# A lower bound from sets of anticommuting Pauli strings: 2 electrons in 2 orbitals of [CH₂=CHCH₂···H···H]⁻ with H1 1.49 Å from C2 and 0.89 Å from H10

The reacting complex [CH₂=CHCH₂···H···H]⁻, with H1 1.49 Å from C2 and 0.89 Å from H10, in a straight line. We keep 2 electrons in 2 localized RHF/6-31G* orbitals, and freeze the other 24. Filled in the mean field: 1 = σ(H1–H10). Empty: 2 = σ*(C2–H1–H10).

H = Σ h_pq E_pq + ½ Σ (pq|rs) (E_pq E_rs − δ_qr E_ps), where E_pq = a†_p↑ a_q↑ + a†_p↓ a_q↓. It is defined by these rounded integrals, in units of 10 millihartree, with h_pq = h_qp and (pq|rs) = (qp|rs) = (rs|pq). Any others are zero.
h11 = −80, h22 = −1, h12 = −4
(11|11) = 59, (11|22) = 53, (22|22) = 61
(12|12) = 13
(11|12) = 4, (22|12) = −6

Proved bounds are rounded outwards, and the gaps between them come from the printed numbers. Means, estimates and other approximate numbers below are rounded one at a time, so a list of them can miss its exact total in the last digit, and one that shows as zero may just be small. The bounds and gains that are used to compare choices come from unrounded coefficients, so a proof with rounded ones can differ from them. Choices that are combined are tuned again together, so their gains do not simply add.

The aim is to bound the lowest energy E with one up and one down electron from below, mainly by using which terms of H anticommute.

## Pauli strings

Give each spin orbital a qubit, and write a string as its 2 up qubits, a dot and its 2 down qubits. The Jordan–Wigner mapping turns an occupation into (1 − Z)/2, and a hop a†_p a_q + a†_q a_p into (XZ…ZX + YZ…ZY)/2, running from p to q. With fixed numbers of up and down electrons, exchanging X and Y in a half that has an even number of each, as all of ours do, leaves a string's mean unchanged, and so does exchanging the two halves, in a ground state that is even or odd under reversing all spins. So we may add up the coefficients of such equivalent strings, and later use whichever of them is convenient. Then E is the mean, in that ground state, of
−4.5 + 4 ZI·II − 76 IZ·II + 20 ZZ·II + 14.75 ZI·ZI + 26.5 ZI·IZ + 15.25 IZ·IZ − 10 XX·II − 4 XX·ZI + 6 XX·IZ + 13 XX·XX

Each string P has P² = 1, so 1 ± P = (1 ± P)²/2 is a square. Bounding every string by itself gives E ≥ −4.5 − 189.5 = −194.

## A trial state

H is small enough to diagonalize numerically, so we use the ground state and its energy to choose a short trial state, allowing up to nine configurations and 36 determinants in all. For an upper bound, mix these configurations, where |20⟩ means a†_1↑ a†_1↓ acting on the vacuum, and so on:
φ1 = |20⟩
φ2 = |02⟩
The determinant |20⟩ has the energy −2·80 + 59 = −101. By the Slater–Condon rules, the lower triangle of ⟨φi|H + 101|φj⟩ is
φ1: 0
φ2: 13, 160
Take ψ = 50 φ1 − 4 φ2. Then ⟨ψ|H + 101|ψ⟩ = −2640 and ⟨ψ|ψ⟩ = 2516, so E ≤ −101 − 2640/2516 ≤ −102.04.

## Using the numbers of electrons

A term c P wastes |c| + c ⟨P⟩, which we work out, like the later slacks and sums of squares, from unrounded means. In ψ, the strings with only Z waste about 61.0, and the others waste 30.9. But the numbers of electrons are fixed, so
M↑ = ZI·II + IZ·II
is zero. So we can add ½ (M B + B M) for any B, which is the product M B without the pairs of strings that anticommute. Each string in B adds its coefficient to all its products with a single Z, so it can reduce several of them at once. We can also subtract a product (1 ± P)(1 ± P′) of commuting strings, which is a square, and wastes little if one factor nearly vanishes in ψ. We let B have a constant, each single Z and each hop with a nonzero (pq|rr), and allow every product in which P and P′ are single Z, or are ZZ that share a Z. We expect good multiples to cancel the strings whose signs are wrong for ψ, and to leave large ones with the right sign, as the next step will need those. To find the multiples, we don't use ψ, but look ahead, and tune them for a high bound together with sets of anticommuting strings of any size, with a small penalty on the products. We keep those multiples throughout, though others may suit single strings or pairs better. With multiples that were tuned numerically, together with anticommuting sets, adding
M↑ (−14.5 II·ZI − 12 II·IZ)
and subtracting
0.25(1 + ZI·II)(1 + II·ZI) + 3.25(1 − IZ·II)(1 − II·IZ)
leaves the constant −8 and these strings.

| string | coefficient | mean in ψ |
| --- | --- | --- |
| ZI·II | 3.5 | −0.99 |
| IZ·II | −69.5 | 0.99 |
| ZZ·II | 20 | −1.00 |
| XX·II | −10 | 0.00 |
| XX·ZI | −4 | 0.00 |
| XX·IZ | 6 | 0.00 |
| XX·XX | 13 | −0.16 |

The products waste about 0.1. Now the strings with only Z waste about 0.9 and the others 30.9, and bounding each by itself gives E ≥ −8 − 126 = −134.

## Pairs of anticommuting strings

Two strings anticommute when the number of places at which they have different letters, neither of them I, is odd. If all the strings in A = Σ c P anticommute with each other, their cross terms cancel and A² = Σ c². So for any r ≥ √(Σ c²), r + A ≥ (r + A)²/2r ≥ 0, and the whole set costs r in place of Σ |c|. We take r to be that root, rounded up. A small term x that joins a large term z then adds only about x²/2z. So we expect a string whose mean is small to do best with a partner that is large and already has the right sign. A large string can be divided among several sets, and it is best divided in proportion to the sizes of its partners.

Searching numerically through the twelve inequivalent pairs for the best bound, and then dropping any that add little, gives these.

| set | r | slack in ψ |
| --- | --- | --- |
| −22.1 IZ·II − 10 XX·II | 24.26 | 2.44 |
| −8.8 IZ·II − 4 XX·ZI | 9.67 | 0.98 |
| −13.3 IZ·II + 6 XX·IZ | 14.6 | 1.47 |
| 3.5 ZI·II + 1.6 XX·XX | 3.85 | 0.14 |
| −25.3 IZ·II + 11.4 XX·XX | 27.75 | 0.96 |

That leaves, outside any set,
20 ZZ·II
whose sizes add up to 20, with a slack of about 0.00 in ψ.
Hence E ≥ −8 − 24.26 − 9.67 − 14.6 − 3.85 − 27.75 − 20 = −108.13.

## Larger sets

The same square shows that the means of anticommuting strings obey the uncertainty relation Σ ⟨P⟩² ≤ 1. The bound above, with its best shares, would be reached if each string had the mean −c/r of its set, or ±1 outside any set. A larger set can help only if those means break the relation. Repeat the numerical search, with sets of any size. Its result includes two larger sets. The table has those, and for comparison two random sets, cut to their three largest strings. The last column is what each would add alone to the pairs' bound (computed, not proved).

| source | strings | means that reach the bound | their sum of squares | the same sum in ψ | gain |
| --- | --- | --- | --- | --- | --- |
| the search | IZ·II, XX·IZ, XX·XX | 0.91, −0.41, −0.41 | 1.17 | 1.00 | 1.8 |
| the search | IZ·II, XX·ZI, XX·XX | 0.91, 0.41, −0.41 | 1.17 | 1.00 | 1.3 |
| random | ZI·II, XX·ZI, XX·XX | −0.91, 0.41, −0.41 | 1.17 | 1.00 | 0.3 |
| random | ZI·II, XX·IZ, XX·XX | −0.91, −0.41, −0.41 | 1.17 | 1.00 | 0.3 |

In full, that search gives these sets.

| set | r | slack in ψ |
| --- | --- | --- |
| −26.3 IZ·II − 10 XX·II | 28.14 | 2.17 |
| −17.3 IZ·II − 4 XX·ZI + 5.2 XX·XX | 18.51 | 0.60 |
| −25.9 IZ·II + 6 XX·IZ + 7.8 XX·XX | 27.71 | 0.90 |

That leaves, outside any set,
3.5 ZI·II + 20 ZZ·II
whose sizes add up to 23.5, with a slack of about 0.04 in ψ.
Hence E ≥ −8 − 28.14 − 18.51 − 27.71 − 23.5 = −105.86.

## Result

So −105.86 ≤ E ≤ −102.04 is proved for this Hamiltonian. The window is 3.82 wide (about 38 millihartree). Diagonalizing in floating point gives E ≈ −102.06, which isn't part of the proof.

# The same method for 6 electrons in 4 orbitals of carbon disulfide with its S1–C and C–S3 bonds stretched to 2.35 Å

Carbon disulfide (CS₂, SMILES S=C=S, with its heavy atoms numbered from the left), with its S1–C and C–S3 bonds stretched from 1.55 to 2.35 Å. It lies along z. We keep 6 electrons in 4 localized RHF/6-31G* orbitals, and freeze the other 32. Filled in the mean field: 1 = s(S1), 2 = px(S1), 3 = py(S1). Empty: 4 = σ*(S1–C). Only the repulsion integrals that round to at least 30 millihartree in size are kept, and the mean field of the others is included in h.

H = Σ h_pq E_pq + ½ Σ (pq|rs) (E_pq E_rs − δ_qr E_ps), where E_pq = a†_p↑ a_q↑ + a†_p↓ a_q↓. It is defined by these rounded integrals, in units of 10 millihartree, with h_pq = h_qp and (pq|rs) = (qp|rs) = (rs|pq). Any others are zero.
h11 = −303, h22 = −244, h33 = −244, h44 = −234
(11|11) = 53, (11|22) = 46, (11|33) = 46, (11|44) = 45, (22|22) = 44, (22|33) = 39, (22|44) = 39, (33|33) = 44, (33|44) = 39, (44|44) = 44
(12|12) = 10, (13|13) = 10, (14|14) = 9

The aim is to bound the lowest energy E with three up and three down electrons from below, mainly by using which terms of H anticommute.

## Pauli strings

Give each spin orbital a qubit, and write a string as its 4 up qubits, a dot and its 4 down qubits. With fixed numbers of up and down electrons, exchanging X and Y in a half that has an even number of each, as all of ours do, leaves a string's mean unchanged, and so does exchanging the two halves, in a ground state that is even or odd under reversing all spins. So we may add up the coefficients of such equivalent strings, and later use whichever of them is convenient. Then E is the mean, in that ground state, of
−739.25 + 154 ZIII·IIII + 103 IZII·IIII + 103 IIZI·IIII + 93.5 IIIZ·IIII + 18 ZZII·IIII + 18 ZIZI·IIII + 18 ZIIZ·IIII + 13.25 ZIII·ZIII + 23 ZIII·IZII + 23 ZIII·IIZI + 22.5 ZIII·IIIZ + 19.5 IZZI·IIII + 19.5 IZIZ·IIII + 11 IZII·IZII + 19.5 IZII·IIZI + 19.5 IZII·IIIZ + 19.5 IIZZ·IIII + 11 IIZI·IIZI + 19.5 IIZI·IIIZ + 11 IIIZ·IIIZ + 10 XXII·XXII + 10 XZXI·XZXI + 9 XZZX·XZZX

Bounding every string by itself gives E ≥ −739.25 − 768.25 = −1507.5.

## A trial state

H is small enough to diagonalize numerically, so we use the ground state and its energy to choose a short trial state, allowing up to nine configurations and 36 determinants in all. For an upper bound, mix these configurations, where |2220⟩ means a†_1↑ a†_1↓ a†_2↑ a†_2↓ a†_3↑ a†_3↓ acting on the vacuum, and so on:
φ1 = |2220⟩
φ2 = |0222⟩
The determinant |2220⟩ has the energy −2·303 − 2·244 − 2·244 + 53 + 44 + 44 + 4·46 + 4·46 + 4·39 − 2·10 − 2·10 = −957. By the Slater–Condon rules, the lower triangle of ⟨φi|H + 957|φj⟩ is
φ1: 0
φ2: 9, 113
Take ψ = 10 φ1 − φ2. Then ⟨ψ|H + 957|ψ⟩ = −67 and ⟨ψ|ψ⟩ = 101, so E ≤ −957 − 67/101 ≤ −957.66.

## Using the numbers of electrons

A term c P wastes |c| + c ⟨P⟩, which we work out, like the later slacks and sums of squares, from unrounded means. In ψ, the strings with only Z waste about 522.6, and the others waste 27.2. But the numbers of electrons are fixed, so
M↑ = 2 + ZIII·IIII + IZII·IIII + IIZI·IIII + IIIZ·IIII
is zero. So we can add ½ (M B + B M) for any B, which is the product M B without the pairs of strings that anticommute. With multiples that were tuned numerically, together with anticommuting sets, adding
M↑ (−59.75 − 7.5 ZIII·IIII − 10.5 IZII·IIII − 10.5 IIZI·IIII − 9 IIIZ·IIII − 12.5 IIII·ZIII − 10.5 IIII·IZII − 10.5 IIII·IIZI − 9 IIII·IIIZ)
and subtracting
0.75(1 + ZIII·IIII)(1 + IIII·ZIII) + 0.5(1 + IZII·IIII)(1 + IIII·IZII) + 0.5(1 + IIZI·IIII)(1 + IIII·IIZI) + (1 − IIIZ·IIII)(1 − IIII·IIIZ) + (1 + ZIIZ·IIII)(1 + ZIII·IIIZ)
leaves the constant −900 and these strings.

| string | coefficient | mean in ψ |
| --- | --- | --- |
| ZIII·IIII | 52.75 | −0.98 |
| IZII·IIII | 0.25 | −1.00 |
| IIZI·IIII | 0.25 | −1.00 |
| IIIZ·IIII | −0.25 | 0.98 |
| ZIIZ·IIII | 0.5 | −1.00 |
| IZZI·IIII | −1.5 | 1.00 |
| IZII·IIZI | −1.5 | 1.00 |
| XXII·XXII | 10 | 0.00 |
| XZXI·XZXI | 10 | 0.00 |
| XZZX·XZZX | 9 | −0.20 |

The products waste about 0.1. Now the strings with only Z waste about 1.0 and the others 27.2, and bounding each by itself gives E ≥ −900 − 86 = −986.

## Pairs of anticommuting strings

Searching numerically through the 15 inequivalent pairs for the best bound, and then dropping any that add little, gives these.

| set | r | slack in ψ |
| --- | --- | --- |
| 19.25 ZIII·IIII + 10 XXII·XXII | 21.7 | 2.83 |
| 16.2 ZIII·IIII + 8.4 XZXI·YZYI | 18.25 | 2.37 |
| −1.5 IZZI·IIII + 0.8 XZXI·YZYI | 1.7 | 0.20 |
| −1.5 IZII·IIZI + 0.8 XZXI·YZYI | 1.7 | 0.20 |
| 17.3 ZIII·IIII + 9 XZZX·YZZY | 19.51 | 0.77 |

That leaves, outside any set,
0.25 IZII·IIII + 0.25 IIZI·IIII − 0.25 IIIZ·IIII + 0.5 ZIIZ·IIII
whose sizes add up to 1.25, with a slack of about 0.00 in ψ.
Hence E ≥ −900 − 21.7 − 18.25 − 1.7 − 1.7 − 19.51 − 1.25 = −964.11.

## Larger sets

Repeat the numerical search, with sets of any size. Its result includes three larger sets. The table has those, and for comparison three random sets, cut to their three largest strings. The last column is what each would add alone to the pairs' bound (computed, not proved).

| source | strings | means that reach the bound | their sum of squares | the same sum in ψ | gain |
| --- | --- | --- | --- | --- | --- |
| the search | ZIII·IIII, XXII·XXII, XZXI·YZYI | −0.89, −0.46, −0.46 | 1.21 | 0.96 | 2.4 |
| the search | ZIII·IIII, XXII·XXII, XZZX·YZZY | −0.89, −0.46, −0.46 | 1.21 | 1.00 | 2.4 |
| the search | ZIII·IIII, XZXI·XZXI, XZZX·YZZY | −0.89, −0.46, −0.46 | 1.21 | 1.00 | 2.2 |
| random | ZIIZ·IIII, XXII·XXII, XZXI·YZYI | −1.00, −0.46, −0.46 | 1.43 | 1.00 | 0.1 |
| random | IZZI·IIII, XXII·XXII, XZXI·YZYI | 0.89, −0.46, −0.46 | 1.21 | 1.00 | 0.2 |
| random | IZII·IIZI, XXII·XXII, XZXI·YZYI | 0.89, −0.46, −0.46 | 1.21 | 1.00 | 0.2 |

In full, that search gives these sets.

| set | r | slack in ψ |
| --- | --- | --- |
| 19.95 ZIII·IIII + 5.5 XXII·XXII + 5.5 XZXI·YZYI | 21.42 | 1.87 |
| 16.4 ZIII·IIII + 4.5 XXII·XXII + 4.5 XZZX·YZZY | 17.6 | 0.63 |
| 16.4 ZIII·IIII + 4.5 XZXI·XZXI + 4.5 XZZX·YZZY | 17.6 | 0.63 |

That leaves, outside any set,
0.25 IZII·IIII + 0.25 IIZI·IIII − 0.25 IIIZ·IIII + 0.5 ZIIZ·IIII − 1.5 IZZI·IIII − 1.5 IZII·IIZI
whose sizes add up to 4.25, with a slack of about 0.00 in ψ.
Hence E ≥ −900 − 21.42 − 17.6 − 17.6 − 4.25 = −960.87.

## Result

So −960.87 ≤ E ≤ −957.66 is proved for this Hamiltonian. The window is 3.21 wide (about 32 millihartree). Diagonalizing in floating point gives E ≈ −957.79, which isn't part of the proof.

# The same method for one Si–O σ bond and one lone pair of silanol

Silanol (H₄OSi, SMILES O[SiH3]). Bond lengths in Å: O–Si 1.63. We keep 4 electrons in 3 localized RHF/cc-pVDZ orbitals, and freeze the other 22. Filled in the mean field: 1 = sp(O), 2 = σ(O–Si). Empty: 3 = σ*(O–Si). Only the repulsion integrals that round to at least 20 millihartree in size are kept, and the mean field of the others is included in h.

H = Σ h_pq E_pq + ½ Σ (pq|rs) (E_pq E_rs − δ_qr E_ps), where E_pq = a†_p↑ a_q↑ + a†_p↓ a_q↓. It is defined by these rounded integrals, in units of 10 millihartree, with h_pq = h_qp and (pq|rs) = (qp|rs) = (rs|pq). Any others are zero.
h11 = −269, h22 = −300, h33 = −128, h12 = −26, h13 = −4, h23 = −42
(11|11) = 84, (11|22) = 61, (11|33) = 39, (22|22) = 84, (22|33) = 49, (33|33) = 39
(12|12) = 5, (13|13) = 2, (23|23) = 10
(11|12) = 5, (11|23) = 14, (22|13) = 2, (22|23) = 15, (33|13) = 2, (33|23) = 4

The aim is to bound the lowest energy E with two up and two down electrons from below, mainly by using which terms of H anticommute.

## Pauli strings

Give each spin orbital a qubit, and write a string as its 3 up qubits, a dot and its 3 down qubits. With fixed numbers of up and down electrons, exchanging X and Y in a half that has an even number of each, as all of ours do, leaves a string's mean unchanged, and so does exchanging the two halves, in a ground state that is even or odd under reversing all spins. So we may add up the coefficients of such equivalent strings, and later use whichever of them is convenient. Then E is the mean, in that ground state, of
−504.75 + 130.5 ZII·III + 155.5 IZI·III + 26.5 IIZ·III + 28 ZZI·III + 18.5 ZIZ·III + 21 ZII·ZII + 30.5 ZII·IZI + 19.5 ZII·IIZ + 19.5 IZZ·III + 21 IZI·IZI + 24.5 IZI·IIZ + 9.75 IIZ·IIZ − 47 XXI·III − 5 XXI·ZII − 2 XIX·III − 2 XZX·III − 2 XZX·IZI − 2 XZX·IIZ − 37 IXX·III − 14 ZXX·III − 14 IXX·ZII − 15 IXX·IZI − 4 IXX·IIZ + 5 XXI·XXI + 2 XZX·XZX + 10 IXX·IXX

Bounding every string by itself gives E ≥ −504.75 − 665.75 = −1170.5.

## A trial state

H is small enough to diagonalize numerically, so we use the ground state and its energy to choose a short trial state, allowing up to nine configurations and 36 determinants in all. For an upper bound, mix these configurations, where |220⟩ means a†_1↑ a†_1↓ a†_2↑ a†_2↓ acting on the vacuum, and so on:
φ1 = |220⟩
φ2 = |202⟩
The determinant |220⟩ has the energy −2·269 − 2·300 + 84 + 84 + 4·61 − 2·5 = −736. By the Slater–Condon rules, the lower triangle of ⟨φi|H + 736|φj⟩ is
φ1: 0
φ2: 10, 217
Take ψ = 20 φ1 − φ2. Then ⟨ψ|H + 736|ψ⟩ = −183 and ⟨ψ|ψ⟩ = 401, so E ≤ −736 − 183/401 ≤ −736.45.

## Using the numbers of electrons

A term c P wastes |c| + c ⟨P⟩, which we work out, like the later slacks and sums of squares, from unrounded means. In ψ, the strings with only Z waste about 274.0, and the others waste 160.0. But the numbers of electrons are fixed, so
M↑ = 1 + ZII·III + IZI·III + IIZ·III
is zero. So we can add ½ (M B + B M) for any B, which is the product M B without the pairs of strings that anticommute. With multiples that were tuned numerically, together with anticommuting sets, adding
M↑ (−25.5 − 14.5 ZII·III − 13.5 IZI·III − 0.25 IIZ·III − 12.75 III·ZII − 17.75 III·IZI − 6.75 III·IIZ + 2 XZX·III + 14 IXX·III + 14 III·IXX)
and subtracting
8.25(1 + ZII·III)(1 + III·ZII) + 3.25(1 + IZI·III)(1 + III·IZI) + 3(1 − IIZ·III)(1 − III·IIZ)
leaves the constant −573 and these strings.

| string | coefficient | mean in ψ |
| --- | --- | --- |
| ZII·III | 61.25 | −1.00 |
| IZI·III | 92.25 | −1.00 |
| ZIZ·III | 3.75 | −1.00 |
| IZZ·III | 5.75 | −1.00 |
| XXI·III | −47 | 0.00 |
| XXI·ZII | −5 | 0.00 |
| XZX·IZI | −2 | 0.00 |
| XZX·IIZ | −2 | 0.00 |
| IXX·III | −9 | 0.00 |
| IXX·IZI | −1 | 0.00 |
| IXX·IIZ | 10 | 0.00 |
| XXI·XXI | 5 | 0.00 |
| XZX·XZX | 2 | 0.00 |
| IXX·IXX | 10 | −0.10 |

The products waste about 0.1. Now the strings with only Z waste about 0.5 and the others 92.0, and bounding each by itself gives E ≥ −573 − 256 = −829.

## Pairs of anticommuting strings

Searching numerically through the 67 inequivalent pairs for the best bound, and then dropping any that add little, gives these.

| set | r | slack in ψ |
| --- | --- | --- |
| 61.25 ZII·III − 33.5 XXI·III | 69.82 | 8.57 |
| 24.65 IZI·III − 13.5 XXI·III | 28.11 | 3.58 |
| 9.1 IZI·III − 5 XXI·ZII | 10.39 | 1.34 |
| 1.9 IZZ·III − 2 XZX·IZI | 2.76 | 0.86 |
| 1.9 IZZ·III − 2 XZX·IIZ | 2.76 | 0.86 |
| 16.5 IZI·III − 9 IYY·III | 18.8 | 2.38 |
| 18.3 IZI·III + 10 IYY·IIZ | 20.86 | 2.65 |
| 5.4 IZI·III + 2.9 XXI·XXI | 6.13 | 0.76 |
| 3.75 ZIZ·III + 2.1 XXI·XXI | 4.3 | 0.57 |
| 1.95 IZZ·III + 2 XZX·XZX | 2.8 | 0.85 |
| 18.3 IZI·III + 10 IYY·IXX | 20.86 | 1.65 |

That leaves, outside any set,
−IXX·IZI
whose sizes add up to 1, with a slack of about 1.00 in ψ.
Hence E ≥ −573 − 69.82 − 28.11 − 10.39 − 2.76 − 2.76 − 18.8 − 20.86 − 6.13 − 4.3 − 2.8 − 20.86 − 1 = −761.59.

## Larger sets

Repeat the numerical search, with sets of any size. Its result includes seven larger sets. The table has the three with the largest r, and for comparison four random sets, cut to their three largest strings. The last column is what each would add alone to the pairs' bound (computed, not proved).

| source | strings | means that reach the bound | their sum of squares | the same sum in ψ | gain |
| --- | --- | --- | --- | --- | --- |
| the search | IZI·III, XXI·III, IYY·III | −0.88, 0.48, 0.48 | 1.23 | 0.99 | 3.2 |
| the search | IZI·III, XXI·III, IYY·IIZ, IYY·IXX | −0.88, 0.48, −0.48, −0.48 | 1.46 | 1.00 | 7.0 |
| the search | ZII·III, XXI·III, XZX·IIZ, XZX·XZX | −0.88, 0.48, 0.72, −0.72 | 2.04 | 1.00 | 2.2 |
| random | XXI·III, ZII·XXI, IYY·IYY | 0.48, 0.48, −0.48 | 0.69 | 0.01 | 0.0 |
| random | XXI·ZII, XZX·IIZ, IYY·IYY | 0.48, 0.72, −0.48 | 0.98 | 0.01 | 0.0 |
| random | XZX·IIZ, IXX·III, XZX·XZX | 0.72, 0.48, −0.72 | 1.27 | 0.00 | 0.1 |
| random | XZX·IIZ, IXX·IIZ, IYY·IYY | 0.72, −0.48, −0.48 | 0.98 | 0.01 | 0.0 |

In full, that search gives these sets.

| set | r | slack in ψ |
| --- | --- | --- |
| 27.8 ZII·III − 9.1 XXI·III − 2 XZX·IZI | 29.32 | 1.52 |
| 37.35 IZI·III − 12.5 XXI·III − 9 IYY·III | 40.41 | 3.25 |
| 33.45 ZII·III − 10.9 XXI·III − 1.7 XZX·IIZ + 1.7 XZX·XZX | 35.27 | 1.82 |
| 5.75 IZZ·III − 1.9 XXI·III − 0.3 XZX·IIZ + 0.3 XZX·XZX | 6.08 | 0.33 |
| 33.8 IZI·III − 11.3 XXI·III + 5.8 IYY·IIZ + 5.8 IYY·IXX | 36.58 | 2.37 |
| 3.75 ZIZ·III − 1.3 XXI·III + 0.6 IYY·IIZ + 0.6 IYY·IXX | 4.06 | 0.27 |
| 21.1 IZI·III − 5 XXI·ZII + 3.6 IYY·IIZ + 5 XXI·XXI + 3.6 IYY·IXX | 22.83 | 1.48 |

That leaves, outside any set,
−IXX·IZI
whose sizes add up to 1, with a slack of about 1.00 in ψ.
Hence E ≥ −573 − 29.32 − 40.41 − 35.27 − 6.08 − 36.58 − 4.06 − 22.83 − 1 = −748.55.

## Result

So −748.55 ≤ E ≤ −736.45 is proved for this Hamiltonian. The window is 12.10 wide (about 121 millihartree). Diagonalizing in floating point gives E ≈ −736.54, which isn't part of the proof.

# The same method for one Si–O σ bond and one lone pair of silanol with its O–Si bond stretched to 3.35 Å

Silanol (H₄OSi, SMILES O[SiH3]), with its O–Si bond stretched from 1.63 to 3.35 Å. We keep 4 electrons in 3 localized RHF/cc-pVDZ orbitals, and freeze the other 22. Filled in the mean field: 1 = sp(O), 2 = σ(O–Si). Empty: 3 = σ*(O–Si). Only the repulsion integrals that round to at least 20 millihartree in size are kept, and the mean field of the others is included in h.

H = Σ h_pq E_pq + ½ Σ (pq|rs) (E_pq E_rs − δ_qr E_ps), where E_pq = a†_p↑ a_q↑ + a†_p↓ a_q↓. It is defined by these rounded integrals, in units of 10 millihartree, with h_pq = h_qp and (pq|rs) = (qp|rs) = (rs|pq). Any others are zero.
h11 = −273, h22 = −185, h33 = −112, h12 = −12, h13 = −3, h23 = −53
(11|11) = 87, (11|22) = 56, (11|33) = 32, (22|22) = 50, (22|33) = 33, (33|33) = 34
(12|12) = 8, (13|13) = 3, (23|23) = 13
(11|23) = 22, (22|12) = 3, (22|13) = 2, (22|23) = 14
(12|13) = 5

The aim is to bound the lowest energy E with two up and two down electrons from below, mainly by using which terms of H anticommute.

## Pauli strings

Give each spin orbital a qubit, and write a string as its 3 up qubits, a dot and its 3 down qubits. With fixed numbers of up and down electrons, exchanging X and Y in a half that has an even number of each, as all of ours do, leaves a string's mean unchanged, and so does exchanging the two halves, in a ground state that is even or odd under reversing all spins. So we may add up the coefficients of such equivalent strings, and later use whichever of them is convenient. Then E is the mean, in that ground state, of
−418.25 + 147 ZII·III + 81.5 IZI·III + 38 IIZ·III + 24 ZZI·III + 14.5 ZIZ·III + 21.75 ZII·ZII + 28 ZII·IZI + 16 ZII·IIZ + 10 IZZ·III + 12.5 IZI·IZI + 16.5 IZI·IIZ + 8.5 IIZ·IIZ − 21 XXI·III − 3 XXI·IZI − 2 XIX·III − 2 XZX·III − 2 XZX·IZI − 53 IXX·III − 17 ZXX·III − 22 IXX·ZII − 14 IXX·IZI + 8 XXI·XXI + 10 XXI·XZX + 3 XZX·XZX + 13 IXX·IXX

Bounding every string by itself gives E ≥ −418.25 − 588.25 = −1006.5.

## A trial state

H is small enough to diagonalize numerically, so we use the ground state and its energy to choose a short trial state, allowing up to nine configurations and 36 determinants in all. For an upper bound, mix these configurations, where |2↑↓⟩ means a†_1↑ a†_1↓ a†_2↑ a†_3↓ acting on the vacuum, and so on:
φ1 = |220⟩
φ2 = |202⟩
φ3 = |2↑↓⟩ − |2↓↑⟩
φ4 = |↑↓2⟩ − |↓↑2⟩
The determinant |220⟩ has the energy −2·273 − 2·185 + 87 + 50 + 4·56 − 2·8 = −571. By the Slater–Condon rules, the lower triangle of ⟨φi|H + 571|φj⟩ is
φ1: 0
φ2: 13, 44
φ3: 0, −28, 52
φ4: 0, −24, 2, 202
Take ψ = 50 φ1 − 19 φ2 − 9 φ3 − 2 φ4. Then ⟨ψ|H + 571|ψ⟩ = −15124 and ⟨ψ|ψ⟩ = 3031, so E ≤ −571 − 15124/3031 ≤ −575.98.

## Using the numbers of electrons

A term c P wastes |c| + c ⟨P⟩, which we work out, like the later slacks and sums of squares, from unrounded means. In ψ, the strings with only Z waste about 271.7, and the others waste 158.8. But the numbers of electrons are fixed, so
M↑ = 1 + ZII·III + IZI·III + IIZ·III
is zero. So we can add ½ (M B + B M) for any B, which is the product M B without the pairs of strings that anticommute. With multiples that were tuned numerically, together with anticommuting sets, adding
M↑ (−46.5 − 15.5 ZII·III − 8.5 IZI·III + IIZ·III − 15.5 III·ZII − 12.5 III·IZI − 2.25 III·IIZ + 2 XZX·III + 17 IXX·III + 22 III·IXX)
and subtracting
6.25(1 + ZII·III)(1 + III·ZII) + 1.75(1 + ZII·III)(1 − III·IIZ) + 4(1 − IIZ·III)(1 − III·IIZ) + 2.25(1 + IZZ·III)(1 + IZI·IIZ)
leaves the constant −502 and these strings.

| string | coefficient | mean in ψ |
| --- | --- | --- |
| ZII·III | 55.25 | −1.00 |
| IZI·III | 14 | −0.71 |
| IZZ·III | 0.25 | −1.00 |
| IZI·IIZ | −0.5 | −0.89 |
| XXI·III | −21 | 0.03 |
| XXI·IZI | −3 | 0.03 |
| XZX·IZI | −2 | −0.01 |
| IXX·III | −14 | −0.18 |
| IXX·IZI | 8 | 0.41 |
| IXX·IIZ | 22 | −0.41 |
| XXI·XXI | 8 | 0.00 |
| XXI·XZX | 10 | 0.00 |
| XZX·XZX | 3 | 0.00 |
| IXX·IXX | 13 | −0.57 |

The products waste about 2.0. Now the strings with only Z waste about 5.2 and the others 92.8, and bounding each by itself gives E ≥ −502 − 174 = −676.

## Pairs of anticommuting strings

Searching numerically through the 70 inequivalent pairs for the best bound, and then dropping any that add little, gives these.

| set | r | slack in ψ |
| --- | --- | --- |
| 25.75 ZII·III − 21 XXI·III | 33.23 | 7.02 |
| 3.7 ZII·III − 3 XXI·IZI | 4.77 | 1.00 |
| 5.5 IZI·III − 5.5 IYY·III | 7.78 | 4.91 |
| 8.5 IZI·III + 8.5 IYY·IIZ | 12.03 | 2.55 |
| −8.5 IYY·III + 8.5 IIZ·IXX | 12.03 | 10.11 |
| 9.8 ZII·III + 8 YYI·XXI | 12.66 | 2.91 |
| 12.3 ZII·III + 10 XZX·XXI | 15.86 | 3.59 |
| 3.7 ZII·III + 3 XZX·XZX | 4.77 | 1.08 |
| 8 IYY·IZI + 8 IYY·IXX | 11.32 | 10.01 |
| 5 IYY·IIZ + 5 IYY·IXX | 7.08 | 2.16 |

That leaves, outside any set,
0.25 IZZ·III − 0.5 IZI·IIZ − 2 XZX·IZI
whose sizes add up to 2.75, with a slack of about 2.97 in ψ.
Hence E ≥ −502 − 33.23 − 4.77 − 7.78 − 12.03 − 12.03 − 12.66 − 15.86 − 4.77 − 11.32 − 7.08 − 2.75 = −626.28.

## Larger sets

Repeat the numerical search, with sets of any size. Its result includes five larger sets. The table has the three with the largest r, and for comparison four random sets, cut to their three largest strings. The last column is what each would add alone to the pairs' bound (computed, not proved).

| source | strings | means that reach the bound | their sum of squares | the same sum in ψ | gain |
| --- | --- | --- | --- | --- | --- |
| the search | ZII·III, XXI·III, XZX·XXI, XZX·XZX | −0.78, 0.63, −0.63, −0.63 | 1.80 | 1.00 | 6.1 |
| the search | IZI·III, XXI·III, IYY·IIZ, IYY·IXX | −0.71, 0.63, −0.71, −0.71 | 1.90 | 1.00 | 7.3 |
| the search | ZII·III, XZX·IZI, YYI·XXI, XXI·XZX, YZY·XXI | −0.78, 1.00, −0.63, −0.63, −0.63 | 2.80 | 0.99 | 6.3 |
| random | XXI·IZI, IIZ·IXX, YYI·YYI | 0.63, −0.71, −0.63 | 1.30 | 0.17 | 0.7 |
| random | IXX·III, YYI·YZY, XZX·YYI | 0.71, −0.63, −0.63 | 1.30 | 0.03 | 0.9 |
| random | IYY·IZI, III·IXX, YYI·YYI | −0.71, 0.71, −0.63 | 1.40 | 0.20 | 2.4 |
| random | IXX·IIZ, XZX·XXI, IYY·IYY | −0.71, −0.63, −0.71 | 1.40 | 0.50 | 2.2 |

In full, that search gives these sets.

| set | r | slack in ψ |
| --- | --- | --- |
| −3.6 XXI·III − 8.8 IYY·III − 1.9 IZI·XXI + 8 IZI·IYY | 12.58 | 17.34 |
| 22.8 ZII·III − 2 XZX·IZI + 6.1 YYI·XXI + 2.9 XXI·XZX + 2.9 YZY·XXI | 24.04 | 1.34 |
| −0.5 IZI·IIZ − 1.1 XXI·IZI + 4.8 IYY·IIZ − 5.2 III·IXX + 1.9 XXI·YYI + 0.5 XZX·XZX | 7.45 | 6.86 |
| 32.45 ZII·III − 9.7 XXI·III + 4.2 XZX·XXI + 2.5 XZX·XZX | 34.22 | 1.61 |
| 14 IZI·III − 7.7 XXI·III + 17.2 IYY·IIZ + 13 IYY·IXX | 26.84 | 2.26 |

That leaves, outside any set,
0.25 IZZ·III
whose sizes add up to 0.25, with a slack of about 0.00 in ψ.
Hence E ≥ −502 − 12.58 − 24.04 − 7.45 − 34.22 − 26.84 − 0.25 = −607.38.

## Result

So −607.38 ≤ E ≤ −575.98 is proved for this Hamiltonian. The window is 31.40 wide (about 314 millihartree). Diagonalizing in floating point gives E ≈ −576.12, which isn't part of the proof.